Ising network of seven spins with a staggered mode

With Pauli matrices X, Y, Z, and no cut-off on the quanta, whose energy is the unit,
H = h + a†a + gV(a + a†), g = 0.2,
h = X₁ + X₂ + X₃ + X₄ + X₅ + X₆ + X₇ + 0.5(Z₁Z₂ + Z₂Z₃ + Z₂Z₄ + Z₂Z₅ + Z₃Z₄ + Z₃Z₅ + Z₃Z₆ + Z₃Z₇),
V = Z₁ − Z₂ + Z₃ + Z₄ + Z₅ − Z₆ − Z₇.
Enclose the lowest energy E.

Bounds are rounded outwards (lower ones down, upper ones up). Gaps come from the printed numbers.

h has the lowest level −7.441. With |A|² = A†A, dropping |a + gV|² leaves h − 0.04V² ≥ −7.889, where
V² = 7 − 2(Z₁Z₂ − Z₁Z₃ − Z₁Z₄ − Z₁Z₅ + Z₁Z₆ + Z₁Z₇ + Z₂Z₃ + Z₂Z₄ + Z₂Z₅ − Z₂Z₆ − Z₂Z₇ − Z₃Z₄ − Z₃Z₅ + Z₃Z₆ + Z₃Z₇ − Z₄Z₅ + Z₄Z₆ + Z₄Z₇ + Z₅Z₆ + Z₅Z₇ − Z₆Z₇).
The bound ignores the commutators
C = [h, V] = −2i(Y₁ − Y₂ + Y₃ + Y₄ + Y₅ − Y₆ − Y₇),
D = [V, C] = −4(X₁ + X₂ + X₃ + X₄ + X₅ + X₆ + X₇),
C†C = 28 − 8(Y₁Y₂ − Y₁Y₃ − Y₁Y₄ − Y₁Y₅ + Y₁Y₆ + Y₁Y₇ + Y₂Y₃ + Y₂Y₄ + Y₂Y₅ − Y₂Y₆ − Y₂Y₇ − Y₃Y₄ − Y₃Y₅ + Y₃Y₆ + Y₃Y₇ − Y₄Y₅ + Y₄Y₆ + Y₄Y₇ + Y₅Y₆ + Y₅Y₇ − Y₆Y₇).

Eigenstates have ⟨[H, Va]⟩ = ⟨(C − V)a − gV²⟩ = 0. Adding cg times this and its adjoint turns the square into |a + g(1 − c)V − gcC|², and leaves h − g²[(1 + c²)V² − c(1 − c)D + c²C†C]. Its lowest level, a lower bound on E for any c, is at least −7.784 at c = 0.15, −7.771 at 0.2, −7.768 at 0.25, −7.775 at 0.3 and −7.823 at 0.4 (near the best of eleven values tried, 80 ms in all). For c = 0.25 the operator is
h − 0.0425V² + 0.0075D − 0.0025C†C = −0.3675 + 0.97(X₁ + X₂ + X₃ + X₄ + X₅ + X₆ + X₇) + 0.02(Y₁Y₂ − Y₁Y₃ − Y₁Y₄ − Y₁Y₅ + Y₁Y₆ + Y₁Y₇ + Y₂Y₃ + Y₂Y₄ + Y₂Y₅ − Y₂Y₆ − Y₂Y₇ − Y₃Y₄ − Y₃Y₅ + Y₃Y₆ + Y₃Y₇ − Y₄Y₅ + Y₄Y₆ + Y₄Y₇ + Y₅Y₆ + Y₅Y₇ − Y₆Y₇) + 0.585(Z₁Z₂ + Z₂Z₃ + Z₂Z₄ + Z₂Z₅ + Z₃Z₆ + Z₃Z₇) − 0.085(Z₁Z₃ + Z₁Z₄ + Z₁Z₅ − Z₁Z₆ − Z₁Z₇ + Z₂Z₆ + Z₂Z₇ + Z₄Z₅ − Z₄Z₆ − Z₄Z₇ − Z₅Z₆ − Z₅Z₇ + Z₆Z₇) + 0.415(Z₃Z₄ + Z₃Z₅).

The adiabatic bound works with the coordinate q = (a + a†)/2 instead. The zero-point energy of an oscillator of frequency κ gives a†a ≥ (1 − κ²)q² − (1 − κ)/2, and what is left can be minimized at each q. The lowest level of h + 0.4qV is concave in q, so it lies above its chords, and its slope is at most 2.8 in size. At q = 0, ±0.2, …, ±1.6 it is at least −7.441, −7.482, −7.6, −7.785, −8.025, −8.308, −8.627, −8.976, −9.348. With κ = 0.4 the worst piece is −7.065 − 1.2q + 0.84q² − 0.3, at q ≈ 0.714, so E ≥ −7.794. A finer and wider grid gives −7.788 at κ = 0.4, and a coherent state at q = 0.25 gives E ≤ −7.441.

Ritz gives −7.591 with 1 quantum, −7.632 with 2, −7.64897 with 4 and −7.6499772 with 8. From below, E ≥ x if every 128×128 pivot Fₙ = h + n − x − (n + 1)g²VFₙ₊₁⁻¹V is positive, where a completed square shows Fₙ ≥ n/2 for large n. With that and Ritz at 20 quanta, E is in [−7.6499780, −7.6499779] (0.5 s). Relative to the shift from h's level (≈ 0.209) the gaps are 114% (square), 56% (commutator) and 66% (adiabatic).

uncertified means | h | V² | D | C†C
lowest level at c = 0 | −7.33 | 14.04 | 25.47 | 13.31
at c = 0.25 | −7.31 | 14.49 | 25.27 | 13.02
Ritz state, with ⟨a†a⟩ ≈ 0.20 | −7.23 | 13.12 | 25.11 | 20.59

As g varies, with the lower bounds on the left:
g | square | commutator (c) | adiabatic (κ) | E | coherent state
0.05 | −7.464 | −7.456 (0.25) | −7.461 (0.96) | [−7.451, −7.450] | −7.440
0.1 | −7.536 | −7.505 (0.25) | −7.516 (0.85) | [−7.481, −7.480] | −7.440
0.15 | −7.669 | −7.598 (0.25) | −7.609 (0.7) | [−7.540, −7.539] | −7.440
0.2 | −7.889 | −7.768 (0.25) | −7.788 (0.4) | [−7.650, −7.649] | −7.441
0.3 | −8.890 | −8.743 (0.15) | −8.940 (0.1) | [−8.534, −8.533] | −8.459
0.4 | −11.345 | −11.274 (0.1) | −11.623 (0.05) | [−11.159, −11.158] | −11.130